When does the well 1/(1 + r)⁸ first bind in the s wave? Pointwise and averaged bounds

Take H = −∇² − g v(r) (ħ = 1, mass ½) in the continuum in three dimensions, with v(r) = 1/(1 + r)⁸. Bound states with ℓ = 0 appear at g = g₁, g₂, …. Write the radial function at zero energy as f/r, and bound g₁ by iterating from f₀ = 1. Compare the start 1 − 1/(1 + r), and the case of v multiplied by 1/(1 + r)².

Bounds are rounded outwards (lower ones down, upper ones up), and Temple's parameter ρ is rounded down. Errors and gaps come from the printed numbers.

Let h = Gf be the bounded solution of −h″ = v f with h(0) = 0. G has a positive kernel and eigenvalues 1/gⱼ, so g₁ lies between the extremes of f/Gf for any positive f (Collatz–Wielandt). Put fₙ₊₁ = Gfₙ and y = 1 + r.

v f₀ = 1/y⁸
f₁ = 1/42 − 1/(42y⁶)
f₀/f₁ has its minimum 1/(1/42) = 42 at r = ∞, and diverges at r = 0. Indeed f₀ − 42f₁ = z⁶ ≥ 0, with z = 1/y.
v f₁ = 1/(42y⁸) − 1/(42y¹⁴)
f₂ = 19/45864 − 1/(1764y⁶) + 1/(6552y¹²)
f₁/f₂ has its minimum (1/42)/(19/45864) = 1092/19 ≈ 57.474 at r = ∞, and has its maximum, from the slopes, (1/7)/(1/637) = 91 at r = 0. Indeed f₁ − (1092/19)f₂ = z⁶(1 − z⁶)/114 ≥ 0, with z = 1/y.
v f₂ = 19/(45864y⁸) − 1/(1764y¹⁴) + 1/(6552y²⁰)
f₃ = 733/109798416 − 19/(1926288y⁶) + 1/(275184y¹²) − 1/(2240784y¹⁸)
f₂/f₃ has its minimum (19/45864)/(733/109798416) = 45486/733 ≈ 62.055 at r = ∞, and has its maximum, from the slopes, (1/637)/(2/84721) = 133/2 = 66.5 at r = 0. Then f₄ is found in the same way, but not written out.

G is symmetric, so aᵢ₊ⱼ = ∫₀^∞ v fᵢ fⱼ dr depends only on i + j, and each aₖ/aₖ₊₁ is a Rayleigh quotient above g₁.
a₀ = 1/7 ≈ 0.1428571
a₁ = 1/294 − 1/546 = 1/637 ≈ 0.001569859, a₀/a₁ = 91
a₂ = 19/321048 − 1/22932 + 1/124488 = 2/84721 ≈ 0.00002360690, a₁/a₂ = 133/2 = 66.5
a₃ = 733/768588912 − 19/25041744 + 1/5228496 − 1/56019600 = 71/192740275 ≈ 3.683714×10⁻⁷, a₂/a₃ = 4550/71 ≈ 64.08451
a₄ = 242/41824639675 ≈ 5.786063×10⁻⁹, a₃/a₄ = 15407/242 ≈ 63.66529

Temple's inequality needs a number ρ ≤ g₂. Here Tr G = ∫ r v dr = 1/42 ≈ 0.023810, so g₁ ≤ a₁/a₂ ≤ 66.5 gives g₂ ≥ 1/(1/42 − 1/66.5) ≥ 114. With ρ = 114, g₁ ≥ (ρaₖ₊₁ − aₖ)/(ρaₖ₊₂ − aₖ₊₁) if the numerator is positive, and k = 0 gives about 0.0361067504/0.00112132765. The row for fₙ gives the extremes of fₙ₋₁/fₙ, and then Temple's lower and Rayleigh's upper bound from the unrounded moments up to a₂ₙ, each pair with its relative gap.

iterate | least ratio | greatest | gap/g₁ | Temple | Rayleigh | gap/g₁
f₁ | 42.0 | none | open | 32.2 | 66.5 | 54%
f₂ | 57.4 | 91.0 | 53% | 63.13 | 63.67 | 0.85%
f₃ | 62.0 | 66.5 | 7.1% | 63.544 | 63.5656 | 0.034%
f₄ | 63.21 | 64.09 | 1.4% | 63.56027 | 63.56123 | 0.0015%

A validated node count gives 63.561023 < g₁ < 63.561024, and g₂ ≈ 300.5. Measured from the middle of that interval, the last step divided the least ratio's error by 4.4 and Rayleigh's by 22. Knowing g₂ ≥ 300 would raise Temple's bound at f₂ to 63.5523, and cut its error from 0.68% to 0.014%.

Starting instead from f₀ = 1 − 1/(1 + r):
v f₀ = 1/y⁸ − 1/y⁹
f₁ = 1/168 − 1/(42y⁶) + 1/(56y⁷)
f₀/f₁ has an interior minimum just above 54.1 at r ≈ 0.079, and has its maximum 1/(1/168) = 168 at r = ∞.
v f₁ = 1/(168y⁸) − 1/(42y¹⁴) + 1/(56y¹⁵)
f₂ = 1/11466 − 1/(7056y⁶) + 1/(6552y¹²) − 1/(10192y¹³)
f₁/f₂ has its minimum, from the slopes, (1/56)/(3/10192) = 182/3 ≈ 60.667 at r = 0, and has its maximum (1/168)/(1/11466) = 273/4 = 68.25 at r = ∞. Indeed f₁ − (182/3)f₂ = (1 − z)³(1 + 3z + 6z² + 10z³ + 15z⁴ + 21z⁵ + 5z⁶ − 6z⁷ − 12z⁸ − 13z⁹ − 9z¹⁰)/1512 ≥ 0, with z = 1/y.
a₀ = 1/7 − 1/4 + 1/9 = 1/252 ≈ 0.003968254
a₁ = 1/1176 − 1/1344 − 1/546 + 1/336 − 1/840 = 37/611520 ≈ 0.00006050497, a₀/a₁ = 7280/111 ≈ 65.58559
a₂ = 1/80262 − 1/91728 − 1/91728 + 1/98784 + 1/124488 − 23/1834560 + 1/214032 = 11/11618880 ≈ 9.467350×10⁻⁷, a₁/a₂ = 703/11 ≈ 63.90909
So a₁/a₂ gives g₁ ≤ 63.91, an error of 0.55% instead of 4.6%, and f₁/f₂ lies between 60.6 and 68.3, a gap of 12% instead of 53%.

For v multiplied by 1/(1 + r)², from f₀ = 1:
v f₀ = 1/y¹⁰
f₁ = 1/72 − 1/(72y⁸)
f₀/f₁ has its minimum 1/(1/72) = 72 at r = ∞, and diverges at r = 0. Indeed f₀ − 72f₁ = z⁸ ≥ 0, with z = 1/y.
v f₁ = 1/(72y¹⁰) − 1/(72y¹⁸)
f₂ = 25/176256 − 1/(5184y⁸) + 1/(19584y¹⁶)
f₁/f₂ has its minimum (1/72)/(25/176256) = 2448/25 = 97.92 at r = ∞, and has its maximum, from the slopes, (1/9)/(1/1377) = 153 at r = 0. Indeed f₁ − (2448/25)f₂ = z⁸(1 − z⁸)/200 ≥ 0, with z = 1/y.
a₀ = 1/9 ≈ 0.1111111
a₁ = 1/648 − 1/1224 = 1/1377 ≈ 0.0007262164, a₀/a₁ = 153
a₂ = 25/1586304 − 1/88128 + 1/489600 = 2/309825 ≈ 6.455257×10⁻⁶, a₁/a₂ = 225/2 = 112.5
a₃ = 427/2855347200 − 25/215737344 + 1/35251200 − 1/387763200 = 31/521435475 ≈ 5.945127×10⁻⁸, a₂/a₃ = 3366/31 ≈ 108.5806
a₄ = 106/192409690275 ≈ 5.509078×10⁻¹⁰, a₃/a₄ = 11439/106 ≈ 107.9151
Tr G = 1/72 ≈ 0.013889 and g₁ ≤ a₁/a₂ ≤ 112.5 allow ρ = 200. Temple's quotient at f₂ is about (5.43500×10⁻⁶)/(5.07303×10⁻⁸), so the moments give 107.13 ≤ g₁ ≤ 107.92, while f₁/f₂ lies between 97.9 and 153. These gaps are 0.73% and 51% of the node count's g₁ ≈ 107.8.